Magnetization steps of spins 1/2 on a ring of 7 diamonds

All 21 sites have spin s = 1/2. H = Σ J Sᵢ·Sⱼ over 35 bonds:
J = 2 on 1–2, 1–3, 1–20, 1–21, 2–4, 3–4, 4–5, 4–6, 5–7, 6–7, 7–8, 7–9, 8–10, 9–10, 10–11, 10–12, 11–13, 12–13, 13–14, 13–15, 14–16, 15–16, 16–17, 16–18, 17–19, 18–19, 19–20, 19–21
J = 1 on 2–3, 5–6, 8–9, 11–12, 14–15, 17–18, 20–21
Bound the lowest energy E(S) of each total spin. With M the total Sᶻ, which M are provably the ground state's in H − hM?

Bounds on E(S) are rounded outwards (lower ones down, upper ones up). Gaps, steps and percentages come from the printed numbers.

The polarized state has E(21/2) = 28×0.5 + 7×0.25 = 15.75. A magnon Σ uᵢS⁻ᵢ lowers this by ε if εuᵢ = Σⱼ J sⱼ(uᵢ − uⱼ). Here Σⱼ J sⱼ is 4 on {1,4,7,10,13,16,19} and 2.5 on {2,3,5,6,8,9,11,12,14,15,17,18,20,21}, which leads to ε(ε − 3)⁷(ε − 6)(ε⁶ − 18ε⁵ + 122ε⁴ − 384ε³ + 560ε² − 336ε + 56)² = 0. The largest ε is 6. Magnons are bosons whose hard cores and SᶻSᶻ repulsion (J > 0) only raise the energy, so E(21/2 − k) ≥ 15.75 − 6k, and ε is the saturation field. A mode with this ε has u = 2 on {1,4,7,10,13,16,19} and −1 on {2,3,5,6,8,9,11,12,14,15,17,18,20,21}.

For S = 9/2, split H − 1.5M into solvable pieces and their symmetry images, whose minima add up to a lower bound. S(A) sums the spins on the sites A, and a ⊗ b → c gives the sizes of two spins and of their sum. M′ is a piece's own M:
  1.5 S₁·S(2,3,20,21) is least at 1/2 ⊗ 2 → 3/2: 1.5×(−1.5) = −2.25 [7 images]
  0.25 S(1,2,3)² − 0.75M′ is least at spin 1/2: 0.25×0.75 − 0.75×(1/2) = −0.1875 [14 images]
Bonds in several pieces get their full J: 1.5 + 0.5 = 2 on 1–2; 2×0.5 = 1 on 2–3 (and bonds equivalent by symmetry). The pieces' fields total 2×0.75 = 1.5 on every site. Subtract the squares' s(s+1) terms, 7.875. The sum is −7×2.25 − 14×0.1875 − 7.875 = −26.25, so at M = S, E(S) ≥ −26.25 + 1.5S.

A moment bound minimizes ⟨H⟩ requiring only ⟨O†O⟩ ≥ 0 for spin polynomials O of a given degree (at degree 3, scalars and vectors on connected sites), and that S² acts as S(S+1) in the moments used. From degree 2 it also uses two facts about a sector's lowest state: ⟨[H, Sᵢ·Sⱼ×Sₖ]⟩ = 0, and ⟨[O, [H, O]]⟩ ≥ 0 for O = Σ c Sᵢ·Sⱼ. At S = 9/2 the sizes are 11 (<0.1 s), 341 (0.5 s) and 518 (0.8 s) moments. Certified bounds on E(S), with the pieces retuned for each S:
S | multiplets | magnons ≥ | pieces ≥ | degree 1 ≥ | degree 2 ≥ | degree 3 ≥ | trial ≤
19/2 | 20 | 9.750 | 9.750 | −18.751 | 9.749 | 9.749 | 9.750
17/2 | 189 | 3.750 | 3.750 | −24.179 | 3.676 | 3.822 | 3.898
15/2 | 1120 | −2.250 | −2.250 | −29.036 | −1.992 | −1.806 | −1.645
13/2 | 4655 | −8.250 | −8.250 | −33.322 | −7.203 | −6.921 | −6.714
11/2 | 14,364 | −14.250 | −14.250 | −36.667 | −11.765 | −11.411 | −11.194
9/2 | 33,915 | −20.250 | −19.500 | −35.687 | −15.639 | −15.317 | −15.088
7/2 | 62,016 | −26.250 | −21.000 | −34.776 | −18.702 | −18.634 | −18.607
5/2 | 87,210 | −32.250 | −21.000 | −33.954 | −18.420 | −18.307 | −18.061
3/2 | 90,440 | −38.250 | −21.000 | −33.256 | −18.158 | −18.018 | −17.669
1/2 | 58,786 | −44.250 | −21.000 | −32.743 | −17.961 | −17.812 | −17.520

Relative to the spectrum's width, about 15.75 + 18.607 = 34.357, the worst gaps to the trial energies are 78% for magnons (at S = 1/2), 13% for pieces (at S = 9/2), 83% for degree 1 (at S = 19/2), 1.7% for degree 2 (at S = 11/2) and 1.0% for degree 3 (at S = 3/2).

M = S is lowest wherever its trial energy − hS is below the lower bound − hS′ of every other spin S′. That proves these steps below saturation:
  M = 7/2 between h = 0 and −15.317 + 18.607 = 3.29
  M = 9/2 between h = −15.088 + 18.634 = 3.546 and −11.411 + 15.088 = 3.677
  M = 11/2 between h = −11.194 + 15.317 = 4.123 and −6.921 + 11.194 = 4.273
  M = 13/2 between h = −6.714 + 11.411 = 4.697 and −1.806 + 6.714 = 4.908
  M = 15/2 between h = −1.645 + 6.921 = 5.276 and 3.822 + 1.645 = 5.467
  M = 17/2 between h = 3.898 + 1.806 = 5.704 and 9.75 − 3.898 = 5.852
  M = 19/2 between h = 9.75 − 3.822 = 5.928 and 15.75 − 9.75 = 6
The widest of these, at 1/3 of the full M, spans 55% of the saturation field. With the upper and lower bounds swapped, the same test shows that S = 1/2, 3/2 and 5/2 are never lowest at any h ≥ 0.